Pairing of 36 active protons in the orbits above ²⁰⁸Pb: quasi-spin bounds

Above a frozen core, the model keeps five levels (h9/2, f7/2, i13/2, f5/2, p3/2) at ε = 0, 0.9, 1.6, 2.8, 3.1 MeV, with room for 5, 4, 7, 3, 2 time-reversed pairs. Of the 36 protons, one in f7/2 and one in i13/2 stay unpaired (seniority 2), and their fixed energy 2.5 is left out. With p_j pairs in level j, and S₊ = Σ S_j₊ creating a pair in any state,
H = 1.8 p₂ + 3.2 p₃ + 5.6 p₄ + 6.2 p₅ − G S₊S₋, G = 0.25 MeV.
Bound the lowest energy E in this sector.

Bounds are rounded outwards (lower ones down, upper ones up), and the terms that go into them to the safe side. Gaps come from the printed numbers, unless stated otherwise.

Blocking leaves Ω = 5, 3, 6, 3, 2 places for 17 pairs. The levels are quasi-spins 5/2, 3/2, 3, 3/2, 1, with S_j₊S_j₋ = p_j(Ω_j − p_j + 1). The Fermi sea p = (5, 3, 6, 3, 0) gives E ≤ 41.4 − 0.25·(5·1 + 3·1 + 6·1 + 3·1) = 37.15. The total quasi-spin is ≤ 19/2, so its Casimir gives S₊S₋ ≤ 17·3 = 51 and E ≥ 41.4 − 0.25·51 = 28.65. The state φ that attains 51 fills each level to 17/19, and has energy (17/19)·53.8 − 12.75 ≤ 35.39.

Two-level pieces. Write H as a sum of four pieces, each with one step of the spectrum and a share of G, so that E is at least the sum of their minima. With q pairs above level k, a piece is tridiagonal in q, for two quasi-spins that Perron–Frobenius makes maximal.
k | piece | quasi-spins | q | lowest ≥
1 | 1.8 q − 0.0225 S₊S₋ | 5/2, 7 | 12 to 14 | 20.644
2 | 1.4 q − 0.0475 S₊S₋ | 4, 11/2 | 9 to 11 | 10.707
3 | 2.4 q − 0.1425 S₊S₋ | 7, 5/2 | 3 to 5 | 2.471
4 | 0.6 q − 0.0375 S₊S₋ | 17/2, 1 | 0 to 2 | −1.007
Piece 1 has diagonal (20.6775, 22.635, 24.6825) and off-diagonal −0.0225·(√130, √112). Shifted by −20.644, its pivots are 0.0335, 0.0264, 1.9 > 0.
Piece 2 has diagonal (10.9375, 12.385, 14.0225) and off-diagonal −0.0475·(√160, √154). Shifted by −10.707, its pivots are 0.231, 0.112, 0.21 > 0.
Piece 3 has diagonal (3.9225, 4.755, 6.1575) and off-diagonal −0.1425·(√112, √130). Shifted by −2.471, its pivots are 1.45, 0.717, 0.0055 > 0.
Summing all four, E ≥ 32.81.

Cauchy–Schwarz. Here the hole ordering S₊S₋ = S₋S₊ + 15 does better. With weights w = 0.146, 0.111, 0.279, 0.253, 0.211 of sum 1, S₋S₊ ≤ Σ S_j₋S_j₊/w_j, so H ≥ Σ f_j(p_j) − 3.75 with convex f_j:
f₁ = −(0.25/0.146)(p + 1)(5 − p), increments −5.14, −1.71, 1.71, 5.14, 8.56
f₂ = 1.8 p − (0.25/0.111)(p + 1)(3 − p), increments −0.45, 4.05, 8.56
f₃ = 3.2 p − (0.25/0.279)(p + 1)(6 − p), increments −0.38, 1.41, 3.20, 4.99, 6.78, 8.58
f₄ = 5.6 p − (0.25/0.253)(p + 1)(3 − p), increments 4.61, 6.59, 8.56
f₅ = 6.2 p − (0.25/0.211)(p + 1)(2 − p), increments 6.20, 8.57
The 17 smallest increments end at 8.56 (next: 8.57) and give p = (5, 3, 5, 3, 1), so E ≥ 0 + 5.4 + 10.623 + 16.8 + 3.83 − 3.75 ≥ 32.90.

Hole pairs as bosons. The full levels have Σ 2ε_jΩ_j = 53.8, and S₊S₋ = S₋S₊ + 15. Since Ω_j − p_j ≥ S_j₋S_j₊/Ω_j, Cauchy–Schwarz shows that each of the 2 missing pairs takes away at most z, for any z > 6.2 with G Σ Ω_j/(z − 2ε_j) ≤ 1. At z = 8.568 that sum is 0.25·(5/8.568 + 3/6.768 + 6/5.368 + 3/2.968 + 2/2.368) < 1, so E ≥ 53.8 − 3.75 − 2·8.568 ≥ 32.91.

Barta. No off-diagonal element of H is positive, so E is at least the least local energy Hψ/ψ of any ψ > 0. With the amplitude Π x_j^p_j on each placement of the 17 pairs, Hψ/ψ = Σ 2ε_j p_j − G[17 + (Σ p_j/x_j)(Σ (Ω_j − p_j) x_j)]. For x = 1, 0.79, 0.627, 0.346, 0.276, the five lowest of the 15 fillings p and the highest are
(5, 3, 4, 3, 2): 47.4 − 0.25·(17 + 31.094·1.254) ≥ 33.402
(5, 1, 6, 3, 2): 50.2 − 0.25·(17 + 31.7521·1.58) ≥ 33.407
(3, 3, 6, 3, 2): 53.8 − 0.25·(17 + 32.2838·2) ≥ 33.408
(5, 2, 5, 3, 2): 48.8 − 0.25·(17 + 31.4231·1.417) ≥ 33.418
(5, 3, 6, 3, 0): 41.4 − 0.25·(17 + 27.0374·0.552) ≥ 33.418
(4, 3, 6, 3, 1): 47.6 − 0.25·(17 + 29.6606·1.276) ≥ 33.888
So E ≥ 33.402.

The projected BCS state (S₁₊ + 0.78 S₂₊ + 0.61 S₃₊ + 0.33 S₄₊ + 0.27 S₅₊)¹⁷|blocked⟩/17! has a squared norm of about 1.21×10⁻⁵, the t¹⁷ coefficient of (1 + t)⁵ (1 + 0.6084 t)³ (1 + 0.3721 t)⁶ (1 + 0.1089 t)³ (1 + 0.0729 t)². It has ⟨p⟩ ≈ 4.86, 2.87, 5.57, 2.33, 1.37 and, from unrounded values, Σ 2ε_j⟨p_j⟩ ≤ 44.5222 and ⟨S₊S₋⟩ ≥ 44.00784, so E ≤ 44.5222 − 0.25·44.00784 ≤ 33.5203. Barta's least and greatest local energies Hψ/ψ for a converged ψ > 0 (15 components, 10 ms) give 33.5189 ≤ E ≤ 33.5190, with ⟨p⟩ ≈ 4.86, 2.87, 5.57, 2.33, 1.37. That upper bound is a gain of 3.631 MeV on the sea, of which this projected state misses 0.036%.

The column G = 0.25 gives the gap from each lower bound above to 33.5190, as a share of that gain. The other two use their own gains, and retuned, unrounded bounds.
method | G = 0.0625 | G = 0.25 | G = 1 | time
Casimir | 1566% | 134% | 23% | <1 ms
two-level pieces | 216% | 20% | 0.97% | 50 ms
Cauchy–Schwarz | 11% | 17% | 7.3% | 40 ms
bosons | 148% | 17% | 7.3% | 0.1 s
Barta | 50% | 3.2% | 0.10% | 30 ms